Bounding the singlet–triplet gap

Example 1: sulfur trioxide with the three bonds at S in one plane, in 6-31G

Sulfur trioxide (O₃S, SMILES O=S(=O)=O, with its heavy atoms numbered from the left), with the three bonds at S in one plane. Its nuclei are fixed at these points, in Å:
O1 0.709 0 −1.228
S 0 0 0
O3 −1.418 0 0
O4 0.709 0 1.228
We keep 24 electrons in 32 localized RHF/6-31G orbitals, and freeze 16 core electrons. Filled in Hartree–Fock: 1 = s(O1), 2 = p(O1), 3 = σ(O1–S), 4 = πy(O1–S), 5 = σ(S–O3), 6 = πy(S–O3), 7 = σ(S–O4), 8 = πy(S–O4), 9 = s(O3), 10 = pz(O3), 11 = s(O4), 12 = p(O4). Empty: 13 = σ*(O1–S), 14 = py(O1) − py(S) + py(O3) + py(O4), 15 = σ*(S–O3), 16 = σ*(S–O4). Outer (empty, and beyond the valence shells): 17–20 = s, px, py, pz on O1; 21–24 = s, px, py, pz on S; 25–28 = s, px, py, pz on O3; 29–32 = s, px, py, pz on O4.

H is the Hamiltonian in these orbitals, defined by its integrals rounded to doubles, and E(singlet) and E(triplet) are its lowest energies at those spins, in this finite basis and not the continuum. Energies are in millihartree, measured from the Hartree–Fock energy, rounded to −621.55830 hartree. Hartree–Fock means the solution that our iterations reach, which need not be the lowest. Bounds are proved, rounding errors included, and other numbers are only computed. The bounds on each energy are rounded outwards, and their sums and differences come from the printed numbers. A solve can stop short of its optimum, usually by under 0.1 millihartree, so two solves of the same program can differ slightly. We want D = E(triplet) − E(singlet).

On the diagonal of the Fock matrix, the highest occupied orbitals are p(O1) at −633, pz(O3) at −633 and p(O4) at −633, and the lowest empty ones are py(O1) − py(S) + py(O3) + py(O4) at −3, outer s(S) at 294 and σ*(O1–S) at 370. For E(triplet), the part of Hartree–Fock below is played by a low determinant that we get from it by removing 6↓ and adding 14↑.

A lower bound L comes from a semidefinite program that writes H − L as a sum of squares, plus terms that vanish at this electron number and spin. The P, Q and G conditions supply the squares O†O in which O is a sum of terms a_p a_q (P), of terms a†_p a†_q (Q), or of terms a†_p a_q and a constant (G). The T2′ condition supplies (C + u)†(C + u) + (C + v)(C + v)†, whose three-body parts cancel. Here C is a sum of cubic terms a†_p a_q a_r, and u and v are sums of single annihilators. For a singlet we use the doublet part of T2′, in which C has spin ½, and otherwise its terms that change S_z by ½, in the state with S_z = S. The dual program minimizes the energy over one- and two-electron density matrices that give the vanishing terms a zero mean and no allowed square a negative one. No real state need have these relaxed density matrices. A square's mean is a quadratic form in its coefficients, so each condition says that this form's matrix has no negative eigenvalue. To write it, we normal-order the terms with respect to Hartree–Fock, and count distinct products of spin-orbital operators as orthonormal.

Upper bounds come from selected-CI trial states. For each energy we try two or more choices of orbitals and starting point, suggested by a rough solve with T2′ in full, and keep the most promising.

Errors don't cancel when we bound each energy separately: a lower bound on D needs lower bounds on the energies that it adds and upper bounds on those that it subtracts. We first compute a series of bounds on each energy, from cheap to costly. To see which of them matter for D, we then start from the cheapest and bring in the others one at a time. Each step goes where the slack is, as judged from the bounds already in use. We estimate each energy as its trial state's plus the second-order perturbation correction, and a bound's slack as its distance from that estimate. If a lower bound passes the estimate, we measure the slack from that bound instead. Where a second-order correction has too many terms to sum, we estimate it from a random sample of them. Until the sign of D is proved, we aim to prove the sign of its present estimate. A lower bound is raised by allowing T2′ on more index triples pqr, with any u and v. Occupied means filled or half filled in Hartree–Fock, and outer orbitals are the empty ones beyond the valence shells. We give the lowest eigenvalue of that T2′ matrix at the previous lower bound's relaxed density matrices, in thousandths. A negative eigenvalue is a violation, and any above −0.05 is shown as 0.

We start with the smallest trial states, and the lower bounds from P, Q and G alone:
energy | determinants | in | upper bound | correction | estimate | lower bound
E(singlet) | 999 | localized orbitals | −334.20 | −128.45 | −462.65 | −611.81
E(triplet) | 3,000 | localized orbitals | −148.13 | −144.57 | −292.70 | −469.67
So D ≥ −469.67 + 334.20 = −135.47 and D ≤ −148.13 + 611.81 = 463.68, and we estimate D ≈ 169.95.

Step 1, aiming to prove D > 0. The slack that we can reduce is 128.45 above E(singlet) and 176.97 below E(triplet).
We take the next lower bound on E(triplet), which allows T2′ on the 11830 triples with at least two indices occupied, where the lowest eigenvalue is −80.4. Then E(triplet) ≥ −384.15, which gains 85.52.
So D ≥ −384.15 + 334.20 = −49.95.

Step 2, aiming to prove D > 0. The slack that we can reduce is 128.45 above E(singlet) and 91.45 below E(triplet).
We take the next trial state for E(singlet), of about 5,000 determinants. Then E(singlet) ≤ −393.49, which gains 59.29, and the correction of −74.71 makes the estimate −468.20.
So D ≥ −384.15 + 393.49 = 9.34.

That proves that the singlet lies below the triplet. We go on to narrow the interval.

Step 3. The slack that we can reduce is 143.61 below E(singlet), 74.71 above E(singlet), 91.45 below E(triplet) and 144.57 above E(triplet).
We take the next trial state for E(triplet), of about 60,000 determinants. Then E(triplet) ≤ −244.63, which gains 96.50, and the correction of −52.55 makes the estimate −297.18.
So D ≤ −244.63 + 611.81 = 367.18.

Step 4. The slack that we can reduce is 143.61 below E(singlet), 74.71 above E(singlet), 86.97 below E(triplet) and 52.55 above E(triplet).
We take the next lower bound on E(singlet), which allows T2′ on the 10368 triples with at least two indices occupied, where the lowest eigenvalue is −35.0. Then E(singlet) ≥ −546.33, which gains 65.48.
So D ≤ −244.63 + 546.33 = 301.70.

Step 5. The slack that we can reduce is 78.13 below E(singlet), 74.71 above E(singlet), 86.97 below E(triplet) and 52.55 above E(triplet).
We take the next lower bound on E(triplet), which allows T2′ on the 21216 triples with q or r occupied, where the lowest eigenvalue is −13.6. Then E(triplet) ≥ −339.64, which gains 44.51.
So D ≥ −339.64 + 393.49 = 53.85.

Step 6. The slack that we can reduce is 78.13 below E(singlet), 74.71 above E(singlet), 42.46 below E(triplet) and 52.55 above E(triplet).
We take the next lower bound on E(singlet), which allows T2′ on the 19968 triples with q or r occupied, where the lowest eigenvalue is −8.6. Then E(singlet) ≥ −507.55, which gains 38.78.
So D ≤ −244.63 + 507.55 = 262.92.

Step 7. The slack that we can reduce is 39.35 below E(singlet), 74.71 above E(singlet), 42.46 below E(triplet) and 52.55 above E(triplet).
We take the next trial state for E(singlet), of about 25,000 determinants. Then E(singlet) ≤ −424.39, which gains 30.90, and the correction of −51.91 makes the estimate −476.30.
So D ≥ −339.64 + 424.39 = 84.75.

Step 8. The slack that we can reduce is 31.25 below E(singlet), 51.91 above E(singlet), 42.46 below E(triplet) and 52.55 above E(triplet).
We take the next trial state for E(triplet), of about 600,000 determinants. Then E(triplet) ≤ −279.53, which gains 34.90, and the correction of −30.40 makes the estimate −309.93.
So D ≤ −279.53 + 507.55 = 228.02.

Step 9. The slack that we can reduce is 31.25 below E(singlet), 51.91 above E(singlet), 29.71 below E(triplet) and 30.40 above E(triplet).
We take the next trial state for E(singlet), of about 500,000 determinants. Then E(singlet) ≤ −458.33, which gains 33.94, and the correction of −23.99 makes the estimate −482.32.
So D ≥ −339.64 + 458.33 = 118.69.

Step 10. The slack that we can reduce is 25.23 below E(singlet), 23.99 above E(singlet), 29.71 below E(triplet) and 30.40 above E(triplet).
We take the next trial state for E(triplet), of about 2.2 million determinants. Then E(triplet) ≤ −291.74, which gains 12.21, and the correction of −20.00 makes the estimate −311.74.
So D ≤ −291.74 + 507.55 = 215.81.

Step 11. The slack that we can reduce is 25.23 below E(singlet), 23.99 above E(singlet) and 27.90 below E(triplet).
We take the next lower bound on E(triplet), which allows T2′ on all 32768 triples, where the lowest eigenvalue is −5.2. Then E(triplet) ≥ −321.47, which gains 18.17.
So D ≥ −321.47 + 458.33 = 136.86.

Step 12. The slack that we can reduce is 25.23 below E(singlet) and 23.99 above E(singlet).
We take the next lower bound on E(singlet), which allows T2′ on all 32768 triples, where the lowest eigenvalue is −5.0. Then E(singlet) ≥ −488.58, which gains 18.97.
So D ≤ −291.74 + 488.58 = 196.84.

Step 13. The slack that we can reduce is 23.99 above E(singlet).
We take the next trial state for E(singlet), of about 2.6 million determinants. Then E(singlet) ≤ −470.08, which gains 11.75, and the correction of −10.95 makes the estimate −481.03.
So D ≥ −321.47 + 470.08 = 148.61.

In the end 148.61 ≤ D ≤ 196.84, which is about 4.04 to 5.36 eV. The estimated slack that remains is 17.28 in the lower bounds and 30.95 in the upper bounds.

From the best trial state for E(singlet) to that for E(triplet), the occupations that change most are py(O1) − py(S) + py(O3) + py(O4) by +0.92, p(O1) by −0.33, pz(O3) by −0.33 and p(O4) by −0.33.

Example 2: hydrogen peroxide with its H3–O1–O2–H4 dihedral at 0°, in 6-31G

The definitions and methods carry over from above, with every symbol now referring to this example.

Hydrogen peroxide (H₂O₂, SMILES OO, with its heavy atoms numbered from the left), turned about its O1–O2 bond so that the dihedral H3–O1–O2–H4 is 0° (from 180°). Its nuclei are fixed at these points, in Å:
O1 −0.138 −0.697 −0.105
O2 0.138 0.697 −0.105
H3 −0.177 −0.895 0.839
H4 0.177 0.895 0.839
We keep 14 electrons in 20 localized RHF/6-31G orbitals, and freeze 4 core electrons. Filled in Hartree–Fock: 1 = sp(O1), 2 = p(O1), 3 = σ(O1–O2), 4 = σ(O1–H3), 5 = sp(O2), 6 = p(O2), 7 = σ(O2–H4). Empty: 8 = σ*(O1–O2), 9 = σ*(O1–H3), 10 = σ*(O2–H4). Outer (empty, and beyond the valence shells): 11–14 = s, px, py, pz on O1; 15–18 = s, px, py, pz on O2; 19 = s on H3; 20 = s on H4.

Energies are in millihartree, measured from the Hartree–Fock energy, rounded to −150.68623 hartree. We want D = E(triplet) − E(singlet).

On the diagonal of the Fock matrix, the highest occupied orbitals are p(O1) at −554, p(O2) at −554 and σ(O1–O2) at −864, and the lowest empty ones are σ*(O1–O2) at 317, σ*(O1–H3) at 496 and σ*(O2–H4) at 496. For E(triplet), the part of Hartree–Fock below is played by a low determinant that we get from it by removing 2↓ and adding 8↑.

We start with the smallest trial states, and the lower bounds from P, Q and G alone:
energy | determinants | in | upper bound | correction | estimate | lower bound
E(singlet) | 2,000 | natural orbitals | −248.65 | −18.44 | −267.09 | −317.35
E(triplet) | 1,000 | natural orbitals | −29.22 | −74.77 | −103.99 | −162.06
So D ≥ −162.06 + 248.65 = 86.59 and D ≤ −29.22 + 317.35 = 288.13, and we estimate D ≈ 163.10.

That already proves that the singlet lies below the triplet. We go on to narrow the interval.

Step 1. The slack that we can reduce is 50.26 below E(singlet), 18.44 above E(singlet), 58.07 below E(triplet) and 74.77 above E(triplet).
We take the next trial state for E(triplet), of about 20,000 determinants. Then E(triplet) ≤ −89.94, which gains 60.72, and the correction of −14.63 makes the estimate −104.57.
So D ≤ −89.94 + 317.35 = 227.41.

Step 2. The slack that we can reduce is 50.26 below E(singlet), 18.44 above E(singlet), 57.49 below E(triplet) and 14.63 above E(triplet).
We take the next lower bound on E(triplet), which allows T2′ on the 1280 triples with q and r occupied, where the lowest eigenvalue is −26.9. Then E(triplet) ≥ −138.11, which gains 23.95.
So D ≥ −138.11 + 248.65 = 110.54.

Step 3. The slack that we can reduce is 50.26 below E(singlet), 18.44 above E(singlet), 33.54 below E(triplet) and 14.63 above E(triplet).
We take the next lower bound on E(singlet), which allows T2′ on the 980 triples with q and r occupied, where the lowest eigenvalue is −10.2. Then E(singlet) ≥ −301.89, which gains 15.46.
So D ≤ −89.94 + 301.89 = 211.95.

Step 4. The slack that we can reduce is 34.80 below E(singlet), 18.44 above E(singlet), 33.54 below E(triplet) and 14.63 above E(triplet).
We take the next lower bound on E(singlet), which allows T2′ on the 4000 triples with at most one outer index, where the lowest eigenvalue is −16.3. Then E(singlet) ≥ −277.01, which gains 24.88.
So D ≤ −89.94 + 277.01 = 187.07.

Step 5. The slack that we can reduce is 9.92 below E(singlet), 18.44 above E(singlet), 33.54 below E(triplet) and 14.63 above E(triplet).
We take the next lower bound on E(triplet), which allows T2′ on the 4000 triples with at most one outer index, where the lowest eigenvalue is −18.6. Then E(triplet) ≥ −115.38, which gains 22.73.
So D ≥ −115.38 + 248.65 = 133.27.

Step 6. The slack that we can reduce is 9.92 below E(singlet), 18.44 above E(singlet), 10.81 below E(triplet) and 14.63 above E(triplet).
We take the next trial state for E(singlet), of about 9,800 determinants. Then E(singlet) ≤ −258.59, which gains 9.94, and the correction of −8.41 makes the estimate −267.00.
So D ≥ −115.38 + 258.59 = 143.21.

Step 7. The slack that we can reduce is 10.01 below E(singlet), 8.41 above E(singlet), 10.81 below E(triplet) and 14.63 above E(triplet).
We take the next trial state for E(triplet), of about 400,000 determinants. Then E(triplet) ≤ −101.20, which gains 11.26, and the correction of −2.67 makes the estimate −103.87.
So D ≤ −101.20 + 277.01 = 175.81.

Step 8. The slack that we can reduce is 10.01 below E(singlet), 8.41 above E(singlet), 11.51 below E(triplet) and 2.67 above E(triplet).
We take the next lower bound on E(triplet), which allows T2′ on all 8000 triples, where the lowest eigenvalue is −3.1. Then E(triplet) ≥ −105.57, which gains 9.81.
So D ≥ −105.57 + 258.59 = 153.02.

Step 9. The slack that we can reduce is 10.01 below E(singlet), 8.41 above E(singlet) and 2.67 above E(triplet).
We take the next lower bound on E(singlet), which allows T2′ on all 8000 triples, where the lowest eigenvalue is −2.7. Then E(singlet) ≥ −268.34, which gains 8.67.
So D ≤ −101.20 + 268.34 = 167.14.

Step 10. The slack that we can reduce is 8.41 above E(singlet) and 2.67 above E(triplet).
We take the next trial state for E(singlet), of about 49,000 determinants. Then E(singlet) ≤ −263.45, which gains 4.86, and the correction of −3.33 makes the estimate −266.78.
So D ≥ −105.57 + 263.45 = 157.88.

Step 11. The slack that we can reduce is 3.33 above E(singlet) and 2.67 above E(triplet).
We take the next trial state for E(singlet), of about 250,000 determinants. Then E(singlet) ≤ −265.87, which gains 2.42, and the correction of −0.92 makes the estimate −266.79.
So D ≥ −105.57 + 265.87 = 160.30.

Step 12. The slack that we can reduce is 0.92 above E(singlet) and 2.67 above E(triplet).
We take the next trial state for E(triplet), of about 1.9 million determinants. Then E(triplet) ≤ −103.18, which gains 1.98, and the correction of −0.66 makes the estimate −103.84.
So D ≤ −103.18 + 268.34 = 165.16.

Step 13. The slack that we can reduce is 0.92 above E(singlet).
We take the next trial state for E(singlet), of about 2.7 million determinants. Then E(singlet) ≤ −266.80, which gains 0.93, and the correction of −0.11 makes the estimate −266.91.
So D ≥ −105.57 + 266.80 = 161.23.

In the end 161.23 ≤ D ≤ 165.16, which is about 4.39 to 4.49 eV. The estimated slack that remains is 3.16 in the lower bounds and 0.77 in the upper bounds.

From the best trial state for E(singlet) to that for E(triplet), the occupations that change most are σ*(O1–O2) by +0.89, p(O1) by −0.49 and p(O2) by −0.49.

Example 3: methoxyamine with its C–O–N–H7 dihedral at 90°, in 6-31G

The definitions and methods carry over from above, with every symbol now referring to this example.

Methoxyamine (CH₅NO, SMILES CON), turned about its O–N bond so that the dihedral C–O–N–H7 is 90° (from 123°). Its nuclei are fixed at these points, in Å:
C −0.576 0.086 0.982
O 0.29 −0.549 0.069
N 0.491 0.276 −1.084
H4 −0.669 −0.606 1.816
H5 −0.156 1.035 1.327
H6 −1.557 0.268 0.534
H7 −0.238 0.016 −1.746
H8 0.314 1.232 −0.78
We keep 20 electrons in 34 localized RHF/6-31G orbitals, and freeze 6 core electrons. Filled in Hartree–Fock: 1 = σ(C–O), 2 = σ(C–H4), 3 = σ(C–H5), 4 = σ(C–H6), 5 = sp(O), 6 = p(O), 7 = σ(O–N), 8 = sp(N), 9 = σ(N–H7), 10 = σ(N–H8). Empty: 11 = σ*(C–O), 12 = σ*(C–H4), 13 = σ*(C–H5), 14 = σ*(C–H6), 15 = σ*(O–N), 16 = σ*(N–H7), 17 = σ*(N–H8). Outer (empty, and beyond the valence shells): 18–21 = s, px, py, pz on C; 22–25 = s, px, py, pz on O; 26–29 = s, px, py, pz on N; 30 = s on H4; 31 = s on H5; 32 = s on H6; 33 = s on H7; 34 = s on H8.

Energies are in millihartree, measured from the Hartree–Fock energy, rounded to −169.91682 hartree. We want D = E(triplet) − E(singlet).

On the diagonal of the Fock matrix, the highest occupied orbitals are sp(N) at −502, p(O) at −521 and σ(C–H4) at −690, and the lowest empty ones are σ*(O–N) at 435, σ*(C–O) at 518 and σ*(N–H7) at 570. For E(triplet), the part of Hartree–Fock below is played by a low determinant that we get from it by removing 6↓ and adding 15↑.

We start with the smallest trial states, and the lower bounds from P, Q and G alone:
energy | determinants | in | upper bound | correction | estimate | lower bound
E(singlet) | 999 | localized orbitals | −264.21 | −99.09 | −363.30 | −466.41
E(triplet) | 3,000 | localized orbitals | 7.47 | −121.58 | −114.11 | −261.23
So D ≥ −261.23 + 264.21 = 2.98 and D ≤ 7.47 + 466.41 = 473.88, and we estimate D ≈ 249.19.

That already proves that the singlet lies below the triplet. We go on to narrow the interval.

Step 1. The slack that we can reduce is 103.11 below E(singlet), 99.09 above E(singlet), 147.12 below E(triplet) and 121.58 above E(triplet).
We take the next lower bound on E(triplet), which allows T2′ on the 4114 triples with q and r occupied, where the lowest eigenvalue is −42.2. Then E(triplet) ≥ −222.29, which gains 38.94.
So D ≥ −222.29 + 264.21 = 41.92.

Step 2. The slack that we can reduce is 103.11 below E(singlet), 99.09 above E(singlet), 108.18 below E(triplet) and 121.58 above E(triplet).
We take the next trial state for E(triplet), of about 15,000 determinants. Then E(triplet) ≤ −45.25, which gains 52.72, and the correction of −59.78 makes the estimate −105.03.
So D ≤ −45.25 + 466.41 = 421.16.

Step 3. The slack that we can reduce is 103.11 below E(singlet), 99.09 above E(singlet), 117.26 below E(triplet) and 59.78 above E(triplet).
We take the next lower bound on E(triplet), which allows T2′ on the 19652 triples with at most one outer index, where the lowest eigenvalue is −45.6. Then E(triplet) ≥ −149.93, which gains 72.36.
So D ≥ −149.93 + 264.21 = 114.28.

Step 4. The slack that we can reduce is 103.11 below E(singlet), 99.09 above E(singlet), 44.90 below E(triplet) and 59.78 above E(triplet).
We take the next lower bound on E(singlet), which allows T2′ on the 3400 triples with q and r occupied, where the lowest eigenvalue is −22.4. Then E(singlet) ≥ −426.92, which gains 39.49.
So D ≤ −45.25 + 426.92 = 381.67.

Step 5. The slack that we can reduce is 63.62 below E(singlet), 99.09 above E(singlet), 44.90 below E(triplet) and 59.78 above E(triplet).
We take the next trial state for E(singlet), of about 10,000 determinants. Then E(singlet) ≤ −322.36, which gains 58.15, and the correction of −33.08 makes the estimate −355.44.
So D ≥ −149.93 + 322.36 = 172.43.

Step 6. The slack that we can reduce is 71.48 below E(singlet), 33.08 above E(singlet), 44.90 below E(triplet) and 59.78 above E(triplet).
We take the next lower bound on E(singlet), which allows T2′ on the 19652 triples with at most one outer index, where the lowest eigenvalue is −27.2. Then E(singlet) ≥ −377.80, which gains 49.12.
So D ≤ −45.25 + 377.80 = 332.55.

Step 7. The slack that we can reduce is 22.36 below E(singlet), 33.08 above E(singlet), 44.90 below E(triplet) and 59.78 above E(triplet).
We take the next trial state for E(triplet), of about 300,000 determinants. Then E(triplet) ≤ −96.77, which gains 51.52, and the correction of −25.88 makes the estimate −122.65.
So D ≤ −96.77 + 377.80 = 281.03.

Step 8. The slack that we can reduce is 22.36 below E(singlet), 33.08 above E(singlet), 27.28 below E(triplet) and 25.88 above E(triplet).
We take the next trial state for E(singlet), of about 100,000 determinants. Then E(singlet) ≤ −343.78, which gains 21.42, and the correction of −18.02 makes the estimate −361.80.
So D ≥ −149.93 + 343.78 = 193.85.

Step 9. The slack that we can reduce is 16.00 below E(singlet), 18.02 above E(singlet), 27.28 below E(triplet) and 25.88 above E(triplet).
We take the next lower bound on E(triplet), which allows T2′ on all 39304 triples, where the lowest eigenvalue is −4.1. Then E(triplet) ≥ −131.00, which gains 18.93.
So D ≥ −131.00 + 343.78 = 212.78.

Step 10. The slack that we can reduce is 16.00 below E(singlet), 18.02 above E(singlet) and 25.88 above E(triplet).
We take the next trial state for E(triplet), of about 1.4 million determinants. Then E(triplet) ≤ −109.12, which gains 12.35, and the correction of −18.86 makes the estimate −127.98.
So D ≤ −109.12 + 377.80 = 268.68.

Step 11. The slack that we can reduce is 16.00 below E(singlet) and 18.02 above E(singlet).
We take the next trial state for E(singlet), of about 1 million determinants. Then E(singlet) ≤ −353.59, which gains 9.81, and the correction of −7.41 makes the estimate −361.00.
So D ≥ −131.00 + 353.59 = 222.59.

Step 12. The slack that we can reduce is 16.80 below E(singlet) and 7.41 above E(singlet).
We take the next lower bound on E(singlet), which allows T2′ on all 39304 triples, where the lowest eigenvalue is −2.8. Then E(singlet) ≥ −364.71, which gains 13.09.
So D ≤ −109.12 + 364.71 = 255.59.

Step 13. The slack that we can reduce is 7.41 above E(singlet).
We take the next trial state for E(singlet), of about 2 million determinants. Then E(singlet) ≤ −355.65, which gains 2.06, and the correction of −6.35 makes the estimate −362.00.
So D ≥ −131.00 + 355.65 = 224.65.

In the end 224.65 ≤ D ≤ 255.59, which is about 6.11 to 6.95 eV. The estimated slack that remains is 5.73 in the lower bounds and 25.21 in the upper bounds.

From the best trial state for E(singlet) to that for E(triplet), the occupations that change most are σ*(O–N) by +0.81, sp(N) by −0.54, p(O) by −0.36 and σ*(C–O) by +0.09.

Example 4: hydrogen selenide with its Se–H2 and Se–H3 bonds stretched to 3.20 Å, in 6-31G*

The definitions and methods carry over from above, with every symbol now referring to this example.

Hydrogen selenide (H₂Se, SMILES [SeH2]), with its Se–H2 and Se–H3 bonds stretched from 1.44 to 3.20 Å. Its nuclei are fixed at these points, in Å:
Se 0 0 −0.124
H2 0 −2.289 2.112
H3 0 2.289 2.112
We keep 8 electrons in 22 localized RHF/6-31G* orbitals, and freeze 28 core electrons. Filled in Hartree–Fock: 1 = s(Se), 2 = px(Se), 3 = σ(Se–H2), 4 = σ(Se–H3). Empty: 5 = σ*(Se–H2), 6 = σ*(Se–H3). Outer (empty, and beyond the valence shells): 7–20 = s, px, py, pz, dxy, dyz, dz², dxz, dx²−y², dxy′, dyz′, dz²′, dxz′, dx²−y²′ on Se; 21 = s on H2; 22 = s on H3.

Energies are in millihartree, measured from the Hartree–Fock energy, rounded to −2400.27357 hartree. We want D = E(triplet) − E(singlet).

On the diagonal of the Fock matrix, the highest occupied orbitals are σ(Se–H2) at −337, σ(Se–H3) at −337 and px(Se) at −376, and the lowest empty ones are σ*(Se–H2) at −84, σ*(Se–H3) at −84 and outer s(Se) at 343. For E(triplet), the part of Hartree–Fock below is played by a low determinant that we get from it by removing 3↓ and adding 5↑.

We start with the smallest trial states, and the lower bounds from P, Q and G alone:
energy | determinants | in | upper bound | correction | estimate | lower bound
E(singlet) | 2,000 | natural orbitals | −320.11 | −17.74 | −337.85 | −389.48
E(triplet) | 2,000 | natural orbitals | −328.23 | −6.44 | −334.67 | −383.01
So D ≥ −383.01 + 320.11 = −62.90 and D ≤ −328.23 + 389.48 = 61.25, and we estimate D ≈ 3.18.

Step 1, aiming to prove D > 0. The slack that we can reduce is 17.74 above E(singlet) and 48.34 below E(triplet).
We take the next lower bound on E(triplet), which allows T2′ on the 550 triples with q and r occupied, where the lowest eigenvalue is −23.7. Then E(triplet) ≥ −374.46, which gains 8.55.
So D ≥ −374.46 + 320.11 = −54.35.

Step 2, aiming to prove D > 0. The slack that we can reduce is 17.74 above E(singlet) and 39.79 below E(triplet).
We take the next lower bound on E(triplet), which allows T2′ on the 4290 triples with q or r occupied, where the lowest eigenvalue is −29.5. Then E(triplet) ≥ −348.12, which gains 26.34.
So D ≥ −348.12 + 320.11 = −28.01.

Step 3, aiming to prove D > 0. The slack that we can reduce is 17.74 above E(singlet) and 13.45 below E(triplet).
We take the next trial state for E(singlet), of about 40,000 determinants. Then E(singlet) ≤ −337.87, which gains 17.76, and the correction of −0.74 makes the estimate −338.61.
So D ≥ −348.12 + 337.87 = −10.25.

Step 4, aiming to prove D > 0. The slack that we can reduce is 0.74 above E(singlet) and 13.45 below E(triplet).
We take the next lower bound on E(triplet), which allows T2′ on all 10648 triples, where the lowest eigenvalue is −9.6. Then E(triplet) ≥ −342.02, which gains 6.10.
So D ≥ −342.02 + 337.87 = −4.15.

Step 5, aiming to prove D > 0. The slack that we can reduce is 0.74 above E(singlet).
We take the next trial state for E(singlet), of about 400,000 determinants. Then E(singlet) ≤ −338.59, which gains 0.72, and the correction of −0.02 makes the estimate −338.61.
So D ≥ −342.02 + 338.59 = −3.43.

We have no more bounds that could help to prove D > 0. We narrow the interval from its other side.

Step 6. The slack that we can reduce is 50.87 below E(singlet) and 6.44 above E(triplet).
We take the next lower bound on E(singlet), which allows T2′ on the 352 triples with q and r occupied, where the lowest eigenvalue is −6.3. Then E(singlet) ≥ −385.96, which gains 3.52.
So D ≤ −328.23 + 385.96 = 57.73.

Step 7. The slack that we can reduce is 47.35 below E(singlet) and 6.44 above E(triplet).
We take the next lower bound on E(singlet), which allows T2′ on the 3520 triples with q or r occupied, where the lowest eigenvalue is −76.3. Then E(singlet) ≥ −354.29, which gains 31.67.
So D ≤ −328.23 + 354.29 = 26.06.

Step 8. The slack that we can reduce is 15.68 below E(singlet) and 6.44 above E(triplet).
We take the next lower bound on E(singlet), which allows T2′ on all 10648 triples, where the lowest eigenvalue is −14.1. Then E(singlet) ≥ −342.06, which gains 12.23.
So D ≤ −328.23 + 342.06 = 13.83.

Step 9. The slack that we can reduce is 6.44 above E(triplet).
We take the next trial state for E(triplet), of about 40,000 determinants. Then E(triplet) ≤ −334.53, which gains 6.30, and the correction of −0.24 makes the estimate −334.77.
So D ≤ −334.53 + 342.06 = 7.53.

Step 10. The slack that we can reduce is 0.24 above E(triplet).
We take the next trial state for E(triplet), of about 200,000 determinants. Then E(triplet) ≤ −334.74, which gains 0.21, and the correction of −0.02 makes the estimate −334.76.
So D ≤ −334.74 + 342.06 = 7.32.

In the end −3.43 ≤ D ≤ 7.32, which is about −0.09 to 0.20 eV, and its sign stays unproved. The estimated slack that remains is 10.71 in the lower bounds and 0.04 in the upper bounds.

From the best trial state for E(singlet) to that for E(triplet), the occupations that change most are σ(Se–H2) by −0.11, σ(Se–H3) by −0.11, σ*(Se–H2) by +0.11 and σ*(Se–H3) by +0.10.